An exciton screened by a two-dimensional electron gas

Static Thomas–Fermi screening with length r₀ = 0.5 gives v = 1/r − ∫₀^∞ e^(−t) dt/√(r² + 0.25t²). In excitonic units the relative motion in the continuum plane has H = −½∇² + V, with V = −v. Enclose E, the lowest level with angular momentum m = 0.

Bounds are rounded outwards (lower ones down, upper ones up). Gaps and percentages come from the printed numbers.

Near 0, v ≈ 1/r − 2 ln(0.5615/r), and far out v ≈ 0.25/r³ − 0.5625/r⁵. Since V ≥ −1/r, the Coulomb level with no nodes, n = 1/2, gives E ≥ −1²/(2·0.5²) = −2.

The positive function ψ = (r + 0.37)^(−0.444) exp(−0.8r) has
  Hψ/ψ = V − 0.32 + 1/r − 0.9552/(r + 0.37) − 0.320568/(r + 0.37)².
Interval arithmetic shows that this exceeds −0.342 everywhere, so by Barta's theorem E does too.
Some values, each from the unrounded v:
r | r·v | V | Hψ/ψ
0.03 | 0.821 | −27.4 | 1.26
0.09 | 0.642 | −7.14 | 0.0629
0.2 | 0.462 | −2.31 | −0.293
0.5 | 0.245 | −0.491 | −0.332
0.7 | 0.178 | −0.254 | −0.318
0.9 | 0.135 | −0.150 | −0.309
1 | 0.119 | −0.119 | −0.307
2 | 0.0452 | −0.0226 | −0.303
5 | 0.00926 | −0.00185 | −0.311

Temple's E ≥ ⟨H⟩ − variance/(ρ − ⟨H⟩) needs a floor ρ under all but one level of m = 0. Counting nodes in a staircase below V gives ρ = −0.001. The trial φ = exp(−2r) has Hφ = (−2)exp(−2r) + (V + 1/r)φ, so ⟨H⟩ ≈ 2.0000 − 2.0454 = −0.0454, the first term being kinetic, with variance 1.11. Subtracting 1.11/0.0444 gives E ≥ −26.

Lehmann's and Ritz's bounds from (1 + (α − 2)r)exp(−αr), with a geometric sequence of α chosen afresh in each row. The moments (uncertified) are Ritz's, and the variance is that of the mixture with the highest Temple bound. Gaps are relative to the binding at the best upper bound.
functions | first α | ratio | ⟨r⟩ | ⟨v⟩ | variance | lower | upper | gap/binding | seconds, given the α
1 | 2 | – | 0.500 | 2.05 | 1.1 | −26 | 0 | 91 | 0.03
2 | 2 | 1.3 | 0.766 | 1.14 | 0.077 | −0.56 | −0.26 | 1.1 | 0.02
3 | 1.2 | 2 | 0.989 | 1.01 | 0.021 | −0.354 | −0.281 | 0.26 | 0.02
5 | 1 | 2 | 0.976 | 1.02 | 0.0063 | −0.301 | −0.283 | 0.063 | 0.04
8 | 1 | 1.5 | 0.935 | 1.02 | 8.5e-4 | −0.2883 | −0.2852 | 0.011 | 0.05
12 | 1 | 1.5 | 0.935 | 1.02 | 4.8e-5 | −0.28542 | −0.28527 | 5.3e-4 | 0.06
17 | 0.6 | 1.5 | 0.936 | 1.02 | 4.4e-6 | −0.2852869 | −0.2852771 | 3.4e-5 | 0.08

So −0.2852869 ≤ E ≤ −0.2852771. Half of the variance comes from r < 0.10 with one function, and from r < 4.5 with 17. Relative to the binding energy, the earlier lower bounds fall short of the best upper one by 601% (Coulomb) and 20% (Barta).